Branching on symmetry in a 2-RDM bound: 8 electrons in 6 orbitals of the cation [OH+]=NCl

The cation ClHNO⁺ (SMILES [OH+]=NCl). Bond lengths in Å: O–N 1.22; N–Cl 1.62. We keep 8 electrons in 6 localized RHF/6-31G* orbitals, and freeze the other 24. Filled in the mean field: 1 = σ(N–Cl), 2 = sp(N), 3 = π(O–N), 4 = p(Cl). Empty: 5 = π*(O–N), 6 = σ*(N–Cl).

H = Σ h_pq E_pq + ½ Σ (pq|rs)(E_pq E_rs − δ_qr E_ps), where E_pq = a_p†a_q + b_p†b_q, and a and b annihilate up and down electrons. Our bounds are for this finite model, defined by these rounded integrals, with h_pq = h_qp, (pq|rs) = (qp|rs) = (rs|pq) and all others zero. Repulsion integrals under 10 were replaced by their mean field. All energies are in millihartree.
h11 = −4650, h22 = −4264, h33 = −3650, h44 = −3297, h55 = −3787, h66 = −3485, h12 = −246, h16 = −446, h26 = −58, h34 = −194, h35 = 371, h45 = 320
(11|11) = 746, (11|22) = 514, (11|33) = 365, (11|44) = 454, (11|55) = 508, (11|66) = 597, (22|22) = 823, (22|33) = 409, (22|44) = 312, (22|55) = 585, (22|66) = 469, (33|33) = 659, (33|44) = 252, (33|55) = 498, (33|66) = 333, (44|44) = 502, (44|55) = 338, (44|66) = 440, (55|55) = 585, (55|66) = 457, (66|66) = 545
(12|12) = 25, (14|14) = 32, (15|15) = 27, (16|16) = 152, (23|23) = 16, (25|25) = 72, (26|26) = 32, (34|34) = 11, (35|35) = 132, (45|45) = 59, (46|46) = 24, (56|56) = 24
(11|12) = 33, (11|16) = 88, (11|26) = 38, (11|34) = 35, (11|35) = −99, (11|45) = −40, (22|12) = 17, (22|16) = 155, (22|26) = −22, (22|34) = 45, (22|35) = −124, (22|45) = −104, (33|16) = 84, (33|26) = −18, (33|34) = −11, (33|35) = 108, (33|45) = −81, (44|16) = −56, (44|26) = 28, (44|35) = −47, (44|45) = 59, (55|12) = 16, (55|16) = 129, (55|34) = 29, (55|35) = −61, (55|45) = −91, (66|12) = 17, (66|16) = 47, (66|26) = 25, (66|34) = 22, (66|35) = −80, (66|45) = −12
(12|16) = 14, (12|26) = 24, (12|35) = −11, (13|14) = 10, (13|15) = −14, (13|25) = −11, (13|56) = −12, (14|15) = −15, (14|25) = −18, (14|46) = −17, (14|56) = −19, (15|23) = −10, (15|25) = 23, (15|36) = −10, (15|56) = 22, (16|34) = 21, (16|35) = −39, (16|45) = −71, (23|24) = 10, (23|25) = −33, (24|25) = −22, (25|56) = 18, (34|35) = −34, (34|45) = −14, (35|45) = 13, (36|56) = −10

We want a narrow window on the energy E of the lowest singlet. Does symmetry help more than further positivity conditions? The variational 2-RDM (two-electron reduced density matrix) lower bound, or bootstrap, is a semidefinite program. Its unknowns are the one- and two-body moments (expectation values), and it minimizes ⟨H⟩ under conditions that the true state meets. The moments that it finds, the minimizer, need not be those of any state. They can be taken real, and averaged over spin rotations and the changes of orbitals' signs that leave H unchanged. We start with the sum rules ⟨N⟩ = 8, ⟨E_pq N⟩ = 8⟨E_pq⟩ and ⟨S²⟩ = 0, and with ⟨O†O⟩ ≥ 0 for every O that removes two electrons (the P condition), adds two (Q) or moves one (G). Our plan from the start is to branch on a symmetry. In the first step we compare that with some cheap conditions, and then we set a target for the gap. At each later step we try further conditions, going on to larger ones, up to a limit, if none gains much. We shortlist them by their results, and from that list keep the cheapest that meets the target, or else the cheapest that gains at least three quarters as much as the best.

For orbital 1, say, α1 = a1†a1, β1 = b1†b1, α1′ = 1 − α1, n1 = E11, m1 = 2 − n1, S1 is its spin, and z1, s1 and d1 project on zero, single and double occupation. A configuration lists the number of electrons in each orbital. The upper bound comes from a trial state, here the lowest singlet eigenvector, at −19994.302. Its main configurations, with their weights rounded down, are 222200 94.5%, 220220 1.5%, 122111 1.1%, 022202 0.59%, 202220 0.55%, 222110 0.45%. Numbers are computed in floating point unless they are called proved. Proved bounds are rounded outwards. Unproved energies and gains can be off by 1 in their last digit, as we round them so that they add up. Working uses the printed numbers, an expectation value given without working uses the unrounded moments, and a 0 may be a small number rounded.

Step 1. P, Q and G give −19997.515, which leaves a gap of 3.213. We show a few of the moments, rounded, in units of 10⁻⁴. We mostly pick ones that differ a lot from the trial state's, or that a test below depends on.
moment | meaning | trial state | minimizer
n5 | electrons in π*(O–N) | 726 | 798
m1n6 | holes in σ(N–Cl) times electrons in σ*(N–Cl) | 395 | 472
m2m4 | holes in sp(N) times holes in p(Cl) | 12 | 91
n5n6 | electrons in π*(O–N) times electrons in σ*(N–Cl) | 164 | 322
S5·S6 | spin correlation of π*(O–N) and σ*(N–Cl) | −14 | −40
E54² | a pair from p(Cl) to π*(O–N) | −1242 | −1422
E61² | a pair from σ(N–Cl) to σ*(N–Cl) | −1545 | −1702
Against the trial state, the minimizer changes the terms of H that move no electrons by +5.92. Among the others, it saves most on moving a pair from σ(N–Cl) to σ*(N–Cl) (−2.39), then a pair from p(Cl) to π*(O–N) (−1.06), then an electron from p(Cl) to π*(O–N) (−0.77).
With K = n5 + n6 electrons excited, ⟨K(K − 1)⟩/⟨K⟩ would be 1 for double excitations alone. It is 0.98 in the trial state and 1.20 in the minimizer, whose excitations come in larger bunches.

To find the numbered tests, we scan thousands of simple inequalities at the minimizer, and pick a few that it breaks, favouring short ones with a large estimated gain. For contrast, we sometimes add one that it meets.

(1) An odd number of electrons in σ(N–Cl), π*(O–N) and σ*(N–Cl) leaves a net spin. With Y = m1 + n5 − n6 − 1 and T = S1 + S5 + S6, Y + 2Tz is odd, so its square is at least 1, and averaging over rotations gives 3Y² + 4T² ≥ 3.
⟨Y²⟩ = ⟨1 − m1 − n5 + 3 n6 + 2 z1 + 2 d5 + 2 d6 + 2 m1n5 − 2 m1n6 − 2 n5n6⟩ = 10000 − 299 − 798 + 3(358) + 2(78) + 2(270) + 2(101) + 2(189) − 2(472) − 2(322) = 9665
⟨T²⟩ = ⟨¾ s1 + ¾ s5 + ¾ s6 + 2 S1·S5 + 2 S1·S6 + 2 S5·S6⟩ = ¾(144) + ¾(257) + ¾(157) + 2(7) + 2(−94) + 2(−40) = 164.5
⟨3Y² + 4T² − 3⟩ = 3(9665) + 4(164.5) − 30000 = −347, which is impossible. The trial state gives 401. Mixing in 347/748 ≈ 46% of the trial state would repair it, so alone it can close at most that much of the gap.

Erdahl's T1 condition is ⟨O†O + OO†⟩ ≥ 0 for any sum O of products of three annihilators. The three-body terms cancel. T2 is like T1, but for products of a creator followed by two annihilators. Braces limit O to some orbitals. Three sets in braces give the orbitals for each of O's three factors. Doublet or quartet limits O to that spin. We can ask that a few orbitals have a positive reduced density matrix, with only the electron numbers and spins that the other orbitals can complete. Its higher moments are new unknowns, shared with any other condition on those orbitals.
A condition's cost is its number of Lagrange multipliers: one for an equation or inequality, and r(r + 1)/2 for each spin block with r rows, which makes 2034 for P, Q and G. Its least eigenvalue is that of its matrix at the current minimizer, in the moments' units, with a row for each distinct product of operators. Its gain is the rise in the bound when we add it and solve again. A density matrix has a row for each allowed state. Higher moments are chosen to make the least eigenvalue as large as possible, even where kept conditions share them.
To search for good orbitals for a type of condition, we estimate the gains of many choices, solve with up to three of the most promising, and list the best. Other candidates may just take the orbitals of a numbered test. In all we solve with 12 conditions, and list 6.
condition | cost | least eigenvalue | gain
(1) alone | 1 | – | 0.074
quartet T2 on {2,4}†{1,4,5}{2,4,5} | 78 | −20 | 0.339
density matrix of {1,5,6} | 91 | −2.1 | 0.218
T2 on {1,2,4,5}†{5}{1,2,4} | 378 | −18 | 0.359
doublet T1 on {6}{1,2,4,5}{1,2,3,4,5,6} | 406 | −13 | 0.180
T2 on {2,4,5} | 423 | −18 | 0.275

Now consider symmetry. Every term of H changes the number of electrons in {1,2,6} by an even amount, so an eigenstate can be taken to have a definite parity there, which is that of the number of singly occupied orbitals.
{1,2,6} is even in the trial state, which requires four inequalities. The minimizer does worst on s1 + s2 − s6 ≥ 0, with ⟨s1 + s2 − s6⟩ = 144 + 29 − 157 = 16, which passes this test.

We can add the density matrix of such a set with both parities, or branch: solve once with only its even states and once with only its odd ones, and take the lower of the two bounds.
orbitals | both parities | even | odd | gain
{1,2,6} | −19997.012 | −19996.939 | −19756.744 | 0.576
As planned, we branch on {1,2,6}, which gains more than the best of the conditions above, though we put a low cap on their cost. The density matrix with both parities already gives 0.503 of that gain. Adding all of T1 instead would gain 0.619 at a cost of 2695. The odd branch is already above the trial state, so only the even one needs more work, and its gap is 2.637. We set a target of 0.3. From now on, a density matrix keeps only the states that can occur in that branch.

Step 2.
moment | meaning | trial state | minimizer
z4 | p(Cl) empty | 49 | 79
m2m4 | holes in sp(N) times holes in p(Cl) | 12 | 97
n5n6 | electrons in π*(O–N) times electrons in σ*(N–Cl) | 164 | 299
S4·S5 | spin correlation of p(Cl) and π*(O–N) | −125 | −140
E61² | a pair from σ(N–Cl) to σ*(N–Cl) | −1545 | −1690
⟨K(K − 1)⟩/⟨K⟩ is 1.19, against 0.98 in the trial state.

The negative eigenvalues of the whole T1 matrix, over spin orbitals, add up to −198 in those units, with most weight on products of the orbitals 455 (21%), 255 (15%), 355 (15%) and 146 (14%). Those of T2 add up to −2776, led by 5†16 (4%), 4†25 (4%), 2†45 (3%) and 5†46 (3%).

(2) The spin of π*(O–N) can couple to p(Cl) only while that holds one electron, and S4·S5 is −¾ in a singlet and ¼ in a triplet. So S4·S5 ≥ −¾ s4.
⟨¾ s4 + S4·S5⟩ = ¾(174) + (−140) = −9.5, which is impossible. The trial state gives 1.7. So alone it can close at most 9.5/11.2 ≈ 85% of the gap.

(3) An orbital that is empty or doubly occupied acts as a spin ½ (Anderson's pseudospin), which adding a pair flips. W = ¼[(n2 − 1)(n4 − 1) + (E24² + E42²)] is a product of the pseudospins of sp(N) and p(Cl). It is ¼ or −¾ if neither is singly occupied, and otherwise 0. So W ≤ ¼(1 − s4).
⟨¼(1 − s4) − W⟩ = ⟨¼ m2 + ½ z4 − ¼ m2m4 − ½ E42²⟩ = ¼(146) + ½(79) − ¼(97) − ½(127) = −11.75, which is impossible. The trial state gives 5.1.

(4) This tests the amplitude for moving a pair from sp(N) to p(Cl) with the T2 operators u = a2†a4a5, v = b4†b2a5 and w = b4†b2a4, writing (u,v) for ⟨u†v + vu†⟩.
(u,u) = ⟨α2′α4α5 + α2α4′α5′⟩ = ⟨½ m4 − ¼ m2m4 + ¼ m2n5 − ¼ m4n5 − ⅓ S2·S4 − ⅓ S2·S5 + ⅓ S4·S5⟩ = ½(332) − ¼(97) + ¼(265) − ¼(473) − ⅓(1) − ⅓(−1) + ⅓(−140) ≈ 43
(v,v) = ⟨β2β4′α5 + β2′β4α5′⟩ = ⟨½ m2 − ¼ m2m4 − ¼ m2n5 + ¼ m4n5 − ⅓ S2·S4 − ⅓ S2·S5 + ⅓ S4·S5⟩ = ½(146) − ¼(97) − ¼(265) + ¼(473) − ⅓(1) − ⅓(−1) + ⅓(−140) ≈ 54
(w,w) = ⟨β2α4β4′ + β2′α4′β4⟩ = ⟨½ m4 − z4 − ⅔ S2·S4⟩ = ½(332) − 79 − ⅔(1) ≈ 86
(u,v) = ⟨a4†b4†b2a2⟩ = ⟨½ E42²⟩ = ½(127) = 63.5
(u,w) = ⟨−a5†b4†b2a2⟩ = ⟨−½ E42E52⟩ = −½(−73) = 36.5
(v,w) = ⟨−a5†a4β2′ + a5†a4β4′⟩ = ⟨½ E54m4 − ⅓ E54m2 + ⅙ E52E24⟩ = ½(131) − ⅓(4) + ⅙(−3) ≈ 64
For O = 3u − 3v + w, (O,O) = 9(43) + 9(54) + 86 − 18(63.5) + 6(36.5) − 6(64) = −349, which is impossible. The trial state gives 102.

We solve with 19 conditions, and list 12.
condition | cost | least eigenvalue | gain
(2) alone | 1 | – | 0.076
density matrix of {2,4} | 15 | −6.1 | 0.094
density matrix of {4,5} | 15 | −1.8 | 0.083
(3) for every choice of orbitals | 30 | – | 0.087
density matrix of {2,4,5} | 80 | −2.6 | 0.383
T2 on {2,4}†{2,4}{4,5} | 126 | −20 | 0.334
T1 on {6}{1,2,6}{3,4,5} | 141 | −15 | 0.140
density matrices of {1,4,5}, {2,4,5} and {3,4,5} | 209 | −4.7 | 0.531
quartet T2 on {2,4}†{4,5,6}{1,2,3,5,6} | 300 | −21 | 0.441
quartet T2 on {1,2,4,5} | 300 | −22 | 0.486
T2 on {2,4}†{2,5}{1,2,4} | 308 | −21 | 0.394
T2 on {1,2,4,5}†{5}{1,2,4} | 378 | −20 | 0.380
We keep the density matrices of {1,4,5}, {2,4,5} and {3,4,5}, and the gap falls to 2.106.

Step 3.
moment | meaning | trial state | minimizer
n6 | electrons in σ*(N–Cl) | 304 | 346
z3 | π(O–N) empty | 160 | 169
n5n6 | electrons in π*(O–N) times electrons in σ*(N–Cl) | 164 | 249
E61² | a pair from σ(N–Cl) to σ*(N–Cl) | −1545 | −1679
E31E65 | electrons from σ(N–Cl) to π(O–N) and from π*(O–N) to σ*(N–Cl) | 132 | 179
⟨K(K − 1)⟩/⟨K⟩ is 1.14, against 0.98 in the trial state.

The negative eigenvalues of T1 add up to −66, led by 166 (20%), 156 (14%), 466 (13%) and 456 (9%). Those of T2 add up to −1765, led by 5†16 (3%), 3†36 (3%), 1†16 (3%) and 3†16 (3%).

(5) Let T = S3 + S4 + S5, the spin of π(O–N), p(Cl) and π*(O–N), and X = s5 − s3 − s4. If just 5 is singly occupied, X = 1 and a spin is left over, so T² ≥ ¾. Otherwise X ≤ 0. So T² ≥ ¾X.
⟨T² − ¾X⟩ = ⟨(3/2) s3 + (3/2) s4 + 2 S3·S4 + 2 S3·S5 + 2 S4·S5⟩ = 6, so it holds. The trial state gives 12.7.

(6) This tests the amplitude for moving two electrons from σ(N–Cl) and π*(O–N) to π(O–N) and σ*(N–Cl) with the T2 operators u = b3†a3a5, v = b4†a4a5 and w = b1†a3a6.
(u,u) = ⟨α3β3′α5 + α3′β3α5′⟩ = ⟨½ m3 − z3 + ⅔ S3·S5⟩ = ½(367) − 169 + ⅔(−20) ≈ 1.2
(v,v) = ⟨α4β4′α5 + α4′β4α5′⟩ = ⟨½ m4 − z4 + ⅔ S4·S5⟩ = ½(309) − 70 + ⅔(−125) ≈ 1.2
(w,w) = ⟨β1′α3α6 + β1α3′α6′⟩ = ⟨½ m3 − ¼ m1m3 + ¼ m1n6 − ¼ m3n6 + ⅓ S1·S3 + ⅓ S1·S6 + ⅓ S3·S6⟩ = ½(367) − ¼(54) + ¼(449) − ¼(66) + ⅓(−7) + ⅓(−102) + ⅓(6) ≈ 231
(u,v) = ⟨−a3†b4†b3a4⟩ = ⟨⅔ S3·S4⟩ = ⅔(−2) ≈ −1.3
(u,w) = ⟨−a6†b3†b1a5⟩ = ⟨−⅓ E31E65 − ⅙ E61E35⟩ = −⅓(179) − ⅙(−122) ≈ −39
(v,w) = 0
For O = 7u + 3v + w, (O,O) = 49(1.2) + 9(1.2) + 231 + 42(−1.3) + 14(−39) + 6(0) = −300, which is impossible. The trial state gives 43.

We solve with 16 conditions, and list 9.
condition | cost | least eigenvalue | gain
(6) alone | 1 | – | 0.224
quartet T2 on {1,3,4,5}†{1,5,6}{3,5,6} | 300 | −10 | 0.322
quartet T2 on {1,2,4,5} | 300 | −3.1 | 0.040
quartet T2 on {1,3,5,6} | 300 | −8.5 | 0.281
density matrix of {1,3,5,6} | 364 | −1.2 | 0.588
T2 on {1,3,4}†{3,4}{5,6} | 378 | −5.3 | 0.247
T2 on {1,3,6}†{1,3}{5,6} | 378 | −6.6 | 0.196
T1 on {1,2,4,5,6} | 875 | −5.3 | 0.032
T2 on {3,4,5}†{1,3,6}{1,5,6} | 1074 | −11 | 0.292
The last addition has cut the gain of quartet T2 on {1,2,4,5} from 0.486 to 0.040. We keep the density matrix of {1,3,5,6}, and the gap falls to 1.518.

Step 4.
moment | meaning | trial state | minimizer
m4 | holes in p(Cl) | 268 | 308
n6 | electrons in σ*(N–Cl) | 304 | 341
m2m4 | holes in sp(N) times holes in p(Cl) | 12 | 42
E61² | a pair from σ(N–Cl) to σ*(N–Cl) | −1545 | −1635
E54m4 | an electron from p(Cl) to π*(O–N), times holes in p(Cl) | 92 | 118
Against the trial state, the minimizer changes the terms of H that move no electrons by +4.41. Among the others, it saves most on moving a pair from σ(N–Cl) to σ*(N–Cl) (−1.37), then a pair from p(Cl) to π*(O–N) (−0.84), then an electron from σ(N–Cl) to σ*(N–Cl) (−0.84).

The negative eigenvalues of T1 add up to −49, led by 466 (21%), 166 (16%), 456 (15%) and 156 (12%). Those of T2 add up to −1134, led by 4†25 (4%), 2†46 (4%), 1†25 (4%) and 5†16 (3%).

(7) This tests the amplitude for moving a pair from sp(N) to p(Cl) with the T2 operators u = b4†b2a5, v = a2†a4a5, w = b4†b2a4 and x = b4†b1a5.
(u,u) = ⟨β2β4′α5 + β2′β4α5′⟩ = ⟨½ m2 − ¼ m2m4 − ¼ m2n5 + ¼ m4n5 − ⅓ S2·S4 − ⅓ S2·S5 + ⅓ S4·S5⟩ = 61
(v,v) = ⟨α2′α4α5 + α2α4′α5′⟩ = ⟨½ m4 − ¼ m2m4 + ¼ m2n5 − ¼ m4n5 − ⅓ S2·S4 − ⅓ S2·S5 + ⅓ S4·S5⟩ = 60
(w,w) = ⟨β2α4β4′ + β2′α4′β4⟩ = ⟨½ m4 − z4 − ⅔ S2·S4⟩ = 88
(x,x) = ⟨β1β4′α5 + β1′β4α5′⟩ = ⟨½ m1 − ¼ m1m4 − ¼ m1n5 + ¼ m4n5 − ⅓ S1·S4 − ⅓ S1·S5 + ⅓ S4·S5⟩ = 130
(u,v) = ⟨a4†b4†b2a2⟩ = ⟨½ E42²⟩ = 53
(u,w) = ⟨−a5†a4β2′ + a5†a4β4′⟩ = ⟨½ E54m4 − ⅓ E54m2 + ⅙ E52E24⟩ = 58
(u,x) = ⟨−b2†b1 + b2†b1β4′ + b2†b1α5⟩ = ⟨−½ E21 + ⅙ E21m4 + ⅓ E21n5 + ⅙ E24E41 + ⅙ E51E25⟩ = −17
(v,w) = ⟨−a5†b4†b2a2⟩ = ⟨−½ E42E52⟩ = 31
(v,x) = ⟨a4†b4†b1a2⟩ = ⟨½ E41E42⟩ = 6
(w,x) = ⟨a5†b1†b2a4⟩ = ⟨⅓ E12E54 + ⅙ E52E14⟩ = 10
For O = 11u − 7v − 5w + 2x, (O,O) = 121(61) + 49(60) + 25(88) + 4(130) − 154(53) − 110(58) + 44(−17) + 70(31) − 28(6) − 20(10) = −447, which is impossible. The trial state gives 554.

A triangle inequality says that the probabilities of an occupation pattern on three spin orbitals and of its opposite have a nonnegative sum.
We solve with 20 conditions, and list 12.
condition | cost | least eigenvalue | gain
(7) with any coefficients | 10 | −2.2 | 0.040
quartet T1 | 210 | 2.8 | 0.000
quartet T2 on {1,3,4,5}†{1,5,6}{3,5,6} | 300 | −1.7 | 0.014
quartet T2 on {1,2,4,5} | 300 | −3.3 | 0.082
T2 on {2,4}†{4,5}{1,2,4} | 308 | −2.4 | 0.052
all triangle inequalities | 440 | 1.3 | 0.000
quartet T2 on {1,3,4,5}†{1,4,5,6}{2,4,5,6} | 820 | −10 | 0.185
T1 on {1,2,4,5,6} | 875 | −7.4 | 0.073
T2 on {2,4}†{2,4,5}{1,4,5,6} | 991 | −6.7 | 0.141
quartet T2 on {1,2,3,4,5,6}†{1,4,5,6}{2,4,5,6} | 1830 | −15 | 0.503
T2 on {2,4,5}†{1,2,4}{1,4,5,6} | 2208 | −7.8 | 0.171
all of T1 | 2695 | −13 | 0.251
The last addition has raised the gain of quartet T2 on {1,2,4,5} from 0.040 to 0.082. We keep quartet T2 on {1,2,3,4,5,6}†{1,4,5,6}{2,4,5,6}, and the gap falls to 1.015.

Step 5.
moment | meaning | trial state | minimizer
m4 | holes in p(Cl) | 268 | 295
n5 | electrons in π*(O–N) | 726 | 760
n6 | electrons in σ*(N–Cl) | 304 | 329
E61 | an electron from σ(N–Cl) to σ*(N–Cl) | −440 | −457
E61E54 | electrons from σ(N–Cl) to σ*(N–Cl) and from p(Cl) to π*(O–N) | 2067 | 2164

The negative eigenvalues of T1 add up to −15, led by 166 (31%), 356 (13%), 466 (13%) and 156 (12%). Those of T2 add up to −379, led by 3†26 (5%), 1†25 (4%), 3†16 (4%) and 2†23 (3%).

T2′ extends T2 by letting each of its two squares add its own single annihilators, on any of the same orbitals, to O.
We solve with 11 conditions, and list 7.
condition | cost | least eigenvalue | gain
density matrix of {1,2,5,6} | 159 | −0.67 | 0.142
quartet T1 | 210 | 2.4 | 0.000
T1 on {1,2,3,4} | 220 | 9544 | 0.000
quartet T2 on {1,2,3,5}†{1,3,5,6}{2,3,5,6} | 820 | −4.1 | 0.040
all of T1 | 2695 | −5.1 | 0.051
quartet T2 | 4095 | −6.7 | 0.264
T2′ on {1,2,3,4,5,6}†{1,5,6}{1,3,5,6} | 5919 | −5.2 | 0.235
We keep quartet T2, and the gap falls to 0.751.

Step 6.
moment | meaning | trial state | minimizer
m4 | holes in p(Cl) | 268 | 287
n6 | electrons in σ*(N–Cl) | 304 | 323
S4·S5 | spin correlation of p(Cl) and π*(O–N) | −125 | −136
E61² | a pair from σ(N–Cl) to σ*(N–Cl) | −1545 | −1586
E61E54 | electrons from σ(N–Cl) to σ*(N–Cl) and from p(Cl) to π*(O–N) | 2067 | 2166

The negative eigenvalues of T1 add up to −5, led by 166 (49%), 456 (14%), 466 (10%) and 155 (8%). Those of T2 add up to −60, led by 1†16 (7%), 6†16 (7%), 3†45 (5%) and 4†45 (4%).

condition | cost | least eigenvalue | gain
quartet T1 | 210 | 1.2 | 0.000
all of T2 | 27531 | −4.7 | 0.583
We keep all of T2, and the gap falls to 0.168.

That meets the target. Without branching, the same additions and the density matrix of {1,2,6} with both parities would leave 0.170. For comparison, the even branch would leave 2.176 with all of T1 at a cost of 2695, or 0.173 with all of T2′ at a cost of 30201.

For the conditions that we kept, the Lagrange multipliers write H as a constant plus terms with nonnegative expectation values (a sum-of-squares certificate, too long to print). Rounding them and the trial state, checking in exact arithmetic and rounding the result outwards proves that the odd branch is at least −19756.744, and that −19994.470 ≤ E ≤ −19994.301.
Evaluating the certificate in the trial state shows where the remaining gap is, rounded so as to add up: 0.005 in Q, 0.060 in G, 0.001 in the density matrices of {1,4,5}, {2,4,5} and {3,4,5}, 0.002 in the density matrix of {1,3,5,6}, 0.005 in quartet T2 and 0.095 in all of T2. The other conditions have under 0.001 each.